A four-state model of the occupation of 2πu in CdH₂, bounded by hand

CdH₂ is linear, in the order H–Cd–H along z. It has Cd–H = 1.68 Å. Take the Coulomb Hamiltonian Ĥ of 4 electrons (18 more are frozen) in 18 orbitals: 3σg² 2σu² of Hartree–Fock (RHF) in def2-TZVP (whose core potential replaces a further 28 electrons, not counted in the labels), and the span of their 16 most occupied MP2 natural virtuals. A is the occupation of 2πu, the number of electrons in that shell.

Keep only the RHF determinant Φ and the normalized parts 2σu² → 4σg² of ĤΦ, 3σg² → 2πu² of ĤΦ and 3σg 2σu → 2πu 2πg of ĤΦ. In that order, rounding defines a finite model. With rows separated by semicolons, the energy above Φ's, in 0.01 Eh, is
H = [0, 7, 7, 8; 7, 76, 0, 0; 7, 0, 84, −5; 8, 0, −5, 133],
and A = 0.1B, with
B = [0, 0, 0, 0; 0, 0, 0, 0; 0, 0, 20, 0; 0, 0, 0, 10].
Enclose ⟨B⟩ in the lowest eigenvector ψ of H, whose eigenvalue is E₀. Bounds are rounded outwards.

The bounds on s² and 2sΔ, and the second proof's energy U, are rounded up before they are used. Widths and the percentage come from the printed numbers.

Without its first row and column, H has Gershgorin discs that start at 76, 84 − 5 = 79 and 133 − 5 = 128. By interlacing, its second eigenvalue is at least β = 76. The discs of B give 0 ≤ B ≤ 20. A trial vector with mean energy U and variance σ² is within an angle of ψ whose sine s obeys s² ≤ σ²/(σ² + (β − U)²). If B has mean b and variance Δ² in it, splitting ψ along and across it gives b − 2sΔ − s²(b − 0) ≤ ⟨B⟩ ≤ b + 2sΔ + s²(20 − b).

Φ itself has U = b = 0, σ² = 7² + 7² + 8² = 162 and Δ² = 0. So s² ≤ 162/(162 + 76²) ≈ 0.0273, 2sΔ ≤ 0, and ⟨B⟩ lies in [0.00, 0.55].

First-order perturbation theory gives (1, −7/76, −7/84, −8/133), and 20 times that rounds to v = (20, −2, −2, −1). Then v·v = 409, Hv = (−36, −12, −23, 37) and Bv = (0, 0, −40, −10), so U = −687/409 ≈ −1.67971, σ² = 3338/409 − U² ≈ 5.3400, b = 90/409 ≈ 0.220 and Δ² = 1700/409 − b² ≈ 4.108. So s² ≤ 5.3400/(5.3400 + 77.68²) ≈ 0.000885, 2sΔ ≤ 0.121, and ⟨B⟩ lies in [0.09, 0.36].

Correcting each entry but the first by its residual over H_ii − U gives (20, −2 + 15.4/77.7, −2 + 26.4/85.7, −1 − 35.3/134.7), and 5 times that rounds to v = (100, −9, −8, −6). Then v·v = 10181, Hv = (−167, 16, 58, 42) and Bv = (0, 0, −160, −60), so U = −17560/10181 ≈ −1.724781, σ² = 33273/10181 − U² ≈ 0.29328, b = 1640/10181 ≈ 0.161 and Δ² = 29200/10181 − b² ≈ 2.842. So s² ≤ 0.29328/(0.29328 + 77.725²) ≈ 4.86×10⁻⁵, 2sΔ ≤ 0.0236, and ⟨B⟩ lies in [0.137, 0.186].

A second proof needs no gap. If H + λB − L is positive, its mean in ψ gives λ⟨B⟩ ≥ L − E₀ ≥ L − U, with U = −1.7247 from the last v. Each L is just under the lowest eigenvalue of H + λB, found numerically, at the best of 12 round λ of each sign. For λ = 0.5 and L = −1.6456 that matrix is [1.6456, 7, 7, 8; 7, 77.6456, 0, 0; 7, 0, 95.6456, −5; 8, 0, −5, 139.6456]. Eliminating from the last row up, exactly but shown rounded, leaves [1.1873, 7, 7.28644; 7, 77.6456, 0; 7.28644, 0, 95.46658], then [0.63116, 7; 7, 77.6456], and finally 0.63116 − 7²/77.6456 ≈ 9×10⁻⁵. All pivots are positive, so ⟨B⟩ ≥ (−1.6456 + 1.7247)/0.5 = 0.1582.

For λ = −0.2 and L = −1.7657 that matrix is [1.7657, 7, 7, 8; 7, 77.7657, 0, 0; 7, 0, 81.7657, −5; 8, 0, −5, 132.7657]. Eliminating from the last row up, exactly but shown rounded, leaves [1.28365, 7, 7.30128; 7, 77.7657, 0; 7.30128, 0, 81.5774], then [0.63017, 7; 7, 77.7657], and finally 0.63017 − 7²/77.7657 ≈ 8×10⁻⁵. All pivots are positive, so ⟨B⟩ ≤ (−1.7657 + 1.7247)/(−0.2) = 0.205.

The two intervals are about equally wide. Together they put ⟨B⟩ in [0.1582, 0.186], and this model's ⟨A⟩ in [0.01582, 0.0186]. Diagonalization (uncertified) gives E₀ = −1.7279, a second eigenvalue of 76.6 against β = 76, and ⟨B⟩ = 0.181, of whose size the width is 15%. With all ¹Ag states of these orbitals, ⟨A⟩ would be 0.02; the bounds cover neither the truncation nor the rounding.